The Hartree–Fock weight in HBeCN, from energy moments

HBeCN is linear, in the order H–Be–C–N along z. It has Be–H = 1.32 Å, Be–C = 1.66 Å and C–N = 1.16 Å. Ĥ is the Coulomb Hamiltonian of 8 electrons (10 more are frozen) in 9 orbitals: 6σ² 7σ² 1π⁴ of Hartree–Fock (RHF) in cc-pVDZ, and the lowest 5 of the 7 virtual combinations closest to the ANO-RCC-MB space. Its rounded integrals define a finite-basis problem, not the continuum one. Energies are in mEh, with totals counted from E(RHF) = −107.543 Eh. The Fock levels are 6σ −554 (76% on N), 7σ −496 (51% on H), 1π −475 (52% on N), 2π 72 (84% on Be), 8σ 300 (63% on Be) and 3π 355 (51% on C). Percentages are uncertified weights of orbitals on atoms and, below, of vectors in excitations i → a of the RHF determinant (only the largest are listed).

ψ is the lowest of 1386 ¹A₁ states (in C₂v), with energy E₀. Bound w = |⟨Φ|ψ⟩|², for the RHF determinant Φ, from its Lanczos coefficients a_k (diagonal) and b_k, which encode its energy moments, and a sharp floor under the second level. Bounds are rounded outwards. Widths are taken from the printed bounds; other table entries, intermediate steps and diagnostics use unrounded values.

As exceptions, (V/D)², the share of the variance and the share of the slack come from the printed numbers.

The second ¹A₁ level (86% 1π → 2π), rounded down, is β = 215. A verified Cholesky factorization of Ĥ − β plus a rank-one term proves that only ψ lies below it (this step needs the whole matrix, and is not timed below). So w is Φ's whole weight below 215. These are the heaviest excitations in ψ, each with the norm V and mean energy D of its part of ĤΦ, and the first-order weight (V/D)² (all uncertified):
excitation | coupling V | energy D | (V/D)² | weight in ψ
1π² → 3π² | 260 | 1362 | 0.036 | 0.033
1π² → 2π 3π | 163 | 1159 | 0.020 | 0.021
1π² → 2π² | 82 | 1060 | 0.0060 | 0.0069
7σ² → 8σ² | 61 | 1178 | 0.0027 | 0.0024
7σ² → 2π² | 30 | 873 | 0.0012 | 0.00099

Their V² make up 96% of the variance, b₁² = 331.97². With a₁ = 0, Cantelli's inequality gives w ≥ 215²/(215² + 331.97²) ≈ 0.295. Next, a₂ = 1298.10, so the Ritz values are 649.05 ∓ √(649.05² + 331.97²) = −79.97 and 1378.07. As E₀ is below the first, averaging (Ĥ − 1378.07)² in Φ gives w ≤ (331.97² + 1378.07²)/1458.04² ≈ 0.946 (Gauss). For the other side, the pivots of the Lanczos matrix minus β start from d₁ = −215, with d₂ = 1298.10 − 215 + 331.97²/215 = 1595.7. Closing the chain with a* = β + b₂²/d₂ = 215 + 425.76²/1595.7 = 328.6 makes β an eigenvalue, with the levels −110.6, 215 and 1522.3 (Gauss–Radau) and the lowest eigenvector (1, −0.3333, 0.3231). No spectrum with these moments has less weight below β (Chebyshev–Markov–Stieltjes), so w ≥ 1/(1 + 0.3333² + 0.3231²) ≈ 0.822.

Repeating this for 10 steps (8 ms to find a_k and b_k), the lowest levels also enclose E₀ (Lehmann, Ritz). The last column uses the uncertified w = 0.92869:
k | a_k | b_k | d_k | a* | E₀ ≥ | E₀ ≤ | w ≥ | w ≤ | width/(1 − w)
1 | 0 | 332 | −215 | −298 | −512.6 | 0 | 0.295 | 1 | 9.9
2 | 1298 | 426 | 1596 | 329 | −110.7 | −79.9 | 0.822 | 0.946 | 1.7
3 | 1739 | 754 | 1411 | 618 | −90.9 | −85.7 | 0.907 | 0.935 | 0.39
4 | 2215 | 1280 | 1597 | 1241 | −88.4 | −86.7 | 0.920 | 0.932 | 0.17
5 | 2949 | 1329 | 1708 | 1249 | −87.69 | −87.13 | 0.9255 | 0.9298 | 0.060
6 | 3640 | 1944 | 2391 | 1796 | −87.46 | −87.23 | 0.9273 | 0.9292 | 0.027
7 | 4632 | 2308 | 2836 | 2093 | −87.372 | −87.277 | 0.92805 | 0.92893 | 0.012
8 | 4656 | 2058 | 2563 | 1868 | −87.336 | −87.296 | 0.92839 | 0.92880 | 0.0057
9 | 4565 | 1954 | 2698 | 1630 | −87.319 | −87.303 | 0.92856 | 0.92874 | 0.0025
10 | 3871 | 1553 | 2241 | 1290 | −87.3117 | −87.3066 | 0.928644 | 0.928707 | 0.00088

At k = 3, 77% of the slack is in the lower bound, whose spectrum puts 0.036 at 215. The true second level has no weight, and the heaviest excited levels have 0.0086 at 850 (48% 1π² → 2π²), 0.0079 at 1234 (17% 1π² → 3π²) and 0.0082 at 1355 (19% 1π² → 3π²), uncertified. Lowering β to 64 or −27 would leave w ≥ 0.850 or 0.598. Knowing E₀ = −87.31 would give Eckart's w ≥ 215/302.31 ≈ 0.711, and Gordon's w ≤ 1/(1 + (87.31/331.97)²) ≈ 0.936, and then [0.913, 0.931] at k = 2, [0.9258, 0.9292] at k = 3 and [0.9277, 0.9289] at k = 4.

Varying C–N, with new orbitals each time:
C–N | b₁ | a₂ | b₂ | β | w ≥ (Cantelli) | w at k = 2 | w later | heaviest excitation
1.00 Å | 324 | 1539 | 428 | 298 | 0.458 | [0.895, 0.961] | [0.9494, 0.9534] at k = 4 | 2.7% 1π² → 3π²
1.16 Å | 332 | 1298 | 426 | 215 | 0.295 | [0.822, 0.946] | [0.9255, 0.9298] at k = 5 | 3.3% 1π² → 3π²
1.40 Å | 352 | 1086 | 466 | 107 | 0.084 | [0.616, 0.920] | [0.8687, 0.8726] at k = 8 | 4.9% 1π² → 2π 3π
1.60 Å | 389 | 1083 | 596 | 26 | 0.004 | [0.317, 0.907] | [0.7933, 0.7973] at k = 10 | 9.0% 1π² → 2π²
1.90 Å | 470 | 1241 | 839 | −98 | none | [0.019, 0.899] | [0.6255, 0.6292] at k = 12 | 18% 1π² → 2π²

So w falls at each step from 1.00 Å to 1.90 Å.